The saturation field of the spin-(1, ½) XX bond-alternating chain with single-ion anisotropy

Each cell n ∈ ℤ has spins aₙ and bₙ of lengths 1 and ½ (ħ = 1), and

H = H₀ − h Sᶻ_total, with H₀ = Σₙ [aˣₙbˣₙ + aʸₙbʸₙ + 0.75 (bˣₙaˣₙ₊₁ + bʸₙaʸₙ₊₁) + 0.25 (aᶻₙ)²].

Bracket h_sat, the least h at which the polarized state is a ground state.

Upper bounds are rounded up.

The polarized state has ⟨H₀⟩ = 0.25 per cell. A magnon (one spin lowered by a step) of momentum k costs an eigenvalue of h + T, where the Hermitian matrix T has

T_aa = −0.25, T_bb = 0, T_ab = √2 (0.5 + 0.375 e^(−ik)).

With u = cos k, det(h + T) = h² − 0.25h − 0.75u − 25/32. This is h² − 0.25h − 49/32 at k = 0 and h² − 0.25h − 1/32 at k = π. Over all k, the largest root in h occurs at k = 0. Below it a magnon lowers the energy, so h_sat ≥ h₁ = (1 + 3√11)/8 ≈ 1.36873.

For each spin let ν = s − Sᶻ and β = S⁺/√(2s). Then, summing the quadratic form over sites, H = const + β†(h + T)β + V, with

V = Σₙ (h + 0.25) ν(aₙ)(ν(aₙ) − 1)/2.

Every part is nonnegative at h₁, so h_sat = h₁ exactly.

For comparison, H is the sum of the translates of

K = aˣ₂bˣ₂ + aʸ₂bʸ₂ + (3/4) (bˣ₁aˣ₂ + bʸ₁aʸ₂) + (1/4) (aᶻ₂)² − h[aᶻ₂ + (1/2) (bᶻ₁ + bᶻ₂)],

whose polarized state lies below all its states with 1, 2, 3 and 4 magnons beyond h ≈ 1.3812, 0.963, 0.463 and 0.000, so h_sat ≤ 1.382. Adding to K the best terms that cancel between translates gives 1.36874.

With coupling g on (aᶻₙ)², the cluster b₁…b₃ confirms each h₁ as h_sat to 0.00001:

g | h₁ | reached at
−0.25 | (−1 + 3√11)/8 ≈ 1.1187 | k = 0
0.125 | (1 + √393)/16 ≈ 1.3015 | k = 0
0.375 | (3 + √401)/16 ≈ 1.4391 | k = 0
0.5 | (2 + √102)/8 ≈ 1.5124 | k = 0
0.75 | (3 + √107)/8 ≈ 1.6680 | k = 0
1 | (4 + √114)/8 ≈ 1.8346 | k = 0